45 electrons in a three-dimensional parabolic dot

N = 45 electrons have H = Σ½(pᵢ² + rᵢ²) + ΣV(rᵢⱼ) on ℝ³, in oscillator units, with V = 0.25/r for each of 990 pair distances r. This is Hooke's atom with ω = 16 in atomic units. E is the ground-state energy.

Bounds are rounded outwards (lower ones down, upper ones up), and the constants in the tangent and Onsager bounds in the safe direction. Gaps come from the printed numbers.

Filling shells gives 2 × 1.5 + 6 × 2.5 + 12 × 3.5 + 20 × 4.5 + 5 × 5.5 = 177.5 for V = 0, of which 176 is internal. Keeping fractions x of the internal kinetic energy and y of the trap leaves 176√(xy).

Tangent: convexity in r² gives 1/r ≥ 3/(2 × 3.15) − r²/(2 × 3.15³). Over 990 pairs that uses 45 × 0.25/3.15³ ≤ 0.35994 of the trap, so E ≥ 1.5 + 176√0.64006 + 371.25/3.15, at least 260.16.

Pairs: give them 0.02 of the kinetic energy and 0.36 of the trap, as 0.04p²/45 + 0.36r²/90 + 0.25/r each. Its levels are certified to be at least 0.1223 if even and 0.1225 if odd, and the Young diagram [2²²,1] allows the most even pairs, (990 − 462)/2 = 264. So E ≥ 1.5 + 176√(0.98 × 0.64) + 264 × 0.1223 + 726 × 0.1225 ≥ 262.10. Giving them everything, as Hall and Post do, yields 219.82.

Onsager: centre a countercharge 45 on the centre of mass, ρ = 0, filling a ball of radius 3.05. Its potential is at least 67.5(1 − ρ²/27.9075)/3.05, and its self-energy is 1215/3.05. Spreading each electron in a ball of radius 3.05/∛45 costs at most 0.9∛45/3.05. As field energy is positive, ΣV + 0.39651 × ½Σρᵢ² ≥ 0.25 × (597.540 − 47.231) up to rounding, so E ≥ 1.5 + 176√0.60349 + 137.577, at least 275.80.

From above, average the C(30, 5) determinants of least quanta at internal frequency Ω. By relative quanta q, with 1/r in units of √(Ω/2π):
q | pairs | ⟨1/r⟩ | product
0 | 115365/1856 | 2 | 124.316
1 | 140265/464 | 4/3 | 403.060
2 | 104595/928 | 7/6 | 131.495
3 | 272235/928 | 1 | 293.357
4 | 65445/928 | 11/12 | 64.646
5 | 13965/116 | 5/6 | 100.323
6 | 15855/928 | 25/32 | 13.348
7 | 10395/928 | 35/48 | 8.168
8 | 525/1856 | 133/192 | 0.196
The sum is 1138.909, so the energy is 1.5 + 88(Ω + 1/Ω) + 113.590√Ω, and Ω = 0.76 gives E ≤ 283.20.

Relative to the shift 283.20 − 177.5, the gaps are 22% for the tangent, 20% for pairs and 7.0% for Onsager, so 275.80 ≤ E ≤ 283.20.

For other N:
N | free | tangent point | tangent bound | radius | Onsager | Ω | upper
22 | 69 | 2.75 | 90.89 | 2.65 | 94.01 | 0.82 | 96.95
44 | 172 | 3.15 | 251.37 | 3 | 266.30 | 0.76 | 273.47
46 | 183 | 3.15 | 269.01 | 3.05 | 285.40 | 0.76 | 293.01
90 | 445 | 3.65 | 738.06 | 3.5 | 802.01 | 0.69 | 819.88